Weighted clusters for the spin-1/2 J–Q model on a five-coordinated tetragonal net, J = (1, 1, 1), Q = 5

Spins 1/2 sit on an infinite five-coordinated tetragonal net. Its 3D cell has eight sites (A1 to A8), and A6(1,1,0) is A6 shifted by (1,1,0) cells. Each cell's 20 bonds form three symmetry classes:
class 1, J₁ = 1: A1–A5, A1–A6(1,1,0), A2–A3, A2–A4, A3–A7, A4–A7, A5–A8(1,1,1), A6–A8(0,0,1) (making squares)
class 2, J₂ = 1: A1–A2, A1–A7(1,0,0), A2–A8, A3–A5, A3–A6(0,1,0), A4–A5(−1,−1,−1), A4–A6, A7–A8(0,0,1) (making chains)
class 3, J₃ = 1: A1–A3(1,0,0), A2–A5, A4–A8, A6–A7 (making dimers)
H = Σ J Sᵢ·Sⱼ − Q Σ R counts each bond once, with Q = 5 and ħ = 1. Each cell has a term R on the rings A1–A5–A8(1,1,1)–A6(1,1,0) and A2–A3–A7–A4. On a ring 1–2–3–4, R = Π₁₂Π₃₄ + Π₁₄Π₂₃, with the singlet projector Πᵢⱼ = 1/4 − Sᵢ·Sⱼ. Bound the ground-state energy per site, e.

Bounds are rounded outwards (lower ones down, upper ones up). Gaps and percentages come from the printed numbers.

Let c₁, c₂, c₃ be the means of ⟨S·S⟩ over each class and r that of ⟨R⟩ over the rings. Then e = c₁ + c₂ + 0.5 c₃ − 1.25 r. One bond has S·S = −3/4, 1/4 at total spin 0, 1, with levels −0.75, 0.25. R lies between 0 and 3/2. Term by term, e ≥ −(5/2) × 0.75 − (1/4) × 7.5 = −3.7500.

Any state bounds e from above. These repeat a unit along the given cell vectors, perhaps with commuting or disjoint gates on top, so that interval arithmetic can evaluate them on the infinite lattice.
optimized unit | repeated by | e ≤
eight unentangled spins | (1,0,0) (0,1,0) (0,0,1) | −1 + 10⁻⁶
one 16-site cluster | (1,1,2) (1,0,0) (0,1,0) | −2.3775
one 16-site cluster joined by four 4-site gates | (1,1,1) (1,0,−1) (0,1,0) | −2.3795

For Anderson's cluster bound, spread one cell's total couplings, 8 for c₁, 8 for c₂, 4 for c₃ and −10 for r, over the matching terms in a cluster, to make an operator W. Averaged over its symmetry copies, ⟨W⟩ = 8e in the ground state, so e ≥ λ/8 for its lowest eigenvalue λ. The weights can be tuned, and other terms added with weights that cancel over equivalent places, since neither changes that average. These are five of 46 clusters tried with tuned weights, each the best trade-off of bound and simplicity in its size range, except II, picked as a weaker contrast:
I, A1 with its five neighbours and one further site: A1, A6(1,1,0), A3(1,0,0), A5, A2, A7(1,0,0), A8(1,1,1)
II, a triangle with four of its eight neighbours: A1, A2, A5, A6(1,1,0), A8(1,1,1), A3, A8
III, a class-1 square with four of its eight neighbours: A1, A5, A8(1,1,1), A6(1,1,0), A2, A3(1,0,0), A7(1,1,0), A4(1,1,1)
IV, a class-1 square with six of its eight neighbours: A1, A5, A8(1,1,1), A6(1,1,0), A7(1,1,0), A4(1,1,1), A3(1,0,0), A2, A4(1,1,0), A3
V, a class-1 square with its eight neighbours: A1, A5, A8(1,1,1), A6(1,1,0), A2, A3(1,0,0), A7(1,1,0), A4(1,1,1), A3, A7(1,0,0), A4(1,1,0), A2(1,1,1)

The table has certified lower bounds on e, with the number of free weights in brackets. The gap is from a row's best bound to the best trial state's energy, relative to 2.2233, that state's depth below the infinite-temperature energy −0.15625.
cluster | sites | bonds by class | equal weights | tuned weights | added pair terms | added four-site terms | gap | seconds
I | 7 | 5+3+2 | −2.4459 | −2.3905 (7) | −2.3899 (10) | −2.3896 (23) | 0.45% | <0.1
II | 7 | 5+3+1 | −2.5689 | −2.4002 (6) | −2.3998 (8) | −2.3946 (9) | 0.68% | <0.1
III | 8 | 4+4+4 | −2.3931 | none free | none free | none free | 0.61% | <0.1
IV | 10 | 6+6+4 | −2.4708 | −2.3873 (5) | −2.3865 (10) | −2.3862 (66) | 0.30% | 0.8
V | 12 | 8+8+4 | −2.5059 | −2.3860 (2) | none free | none free | 0.29% | 0.3
On V, tuned weights close 95% of the gap from −2.5059, added pair terms none and added four-site terms none.

Number the sites of I from 1 to 7. Each row's terms share its weight evenly.
for | terms | equal weight | mean in a ground state of that W | tuned weight
c₁ | 1–2 | 1.6 | −0.500 | 14.9
c₁ | 1–4 | 1.6 | −0.490 | 1.8
c₁ | 2–7 | 1.6 | −0.487 | 2.1
c₁ | 3–6 | 1.6 | −0.741 | 0.1
c₁ | 4–7 | 1.6 | −0.508 | −10.9
c₂ | 1–5 | 8/3 | −0.035 | 3.3
c₂ | 1–6 | 8/3 | −0.066 | 2.2
c₂ | 2–3 | 8/3 | −0.079 | 2.5
c₃ | 1–3 | 2 | 0.059 | 2.5
c₃ | 4–5 | 2 | −0.003 | 1.5
r | 1–4–7–2 | −10 | 1.484 | −10
Equal weights let c₁ be −0.741 on 3–6 but −0.487 on the equivalent 2–7. Tuning gives these two terms the weights 0.10 and 2.1, and both means become −0.497 in a mixture of the tuned W's lowest states. For total Sᶻ = 1/2, 3/2, 5/2, 7/2, W's lowest levels are −19.1283, −19.1085, −13.7828, 5.0000. With these rounded weights, interval Cholesky factorization proves W ≥ −19.1283, so e ≥ −2.3911. The table's −2.3905 comes from a separate certificate, with the weights tuned to seven decimals.

The best lower bound is the table's entry for V with tuned weights, whose certificate isn't printed. So −2.3860 ≤ e ≤ −2.3795, which is 1.3795 to 1.3860 below the unentangled state's −1. Diagonalizing 16 sites with periods (1,1,0) (1,0,1) (0,1,1) gives an uncertified −2.3837.
uncertified mean | optimum of cluster V | best trial state | difference × coefficient in e
c₁ | −0.4982 | −0.4992 | −0.0010
c₂ | −0.0335 | −0.0125 | 0.0210
c₃ | 0.0215 | 0.0064 | −0.0076
r | 1.4920 | 1.4968 | −0.0060
The last column adds up to 0.0064, which differs from cluster V's gap of 0.0065 owing to rounding.

Retuning cluster V, without added terms, at other values of Q gives these bounds, beside its uncertified means:
Q | e ≥ | c₁ | c₂ | c₃ | r
2 | −1.2745 | −0.49 | −0.08 | 0.06 | 1.46
3 | −1.6424 | −0.50 | −0.06 | 0.04 | 1.48
4 | −2.0135 | −0.50 | −0.04 | 0.03 | 1.49
6 | −2.7593 | −0.50 | −0.03 | 0.02 | 1.49
7 | −3.1331 | −0.50 | −0.02 | 0.01 | 1.50
9 | −3.8814 | −0.50 | −0.02 | 0.01 | 1.50
Used as a trial state at another Q, the original ground state has energy e + (−0.25 r)(Q − 5), which can't be below that row's bound. Since e ≤ −2.3795, Q = 3 gives r ≥ (−1.6424 + 2.3795)/0.5 ≥ 1.474.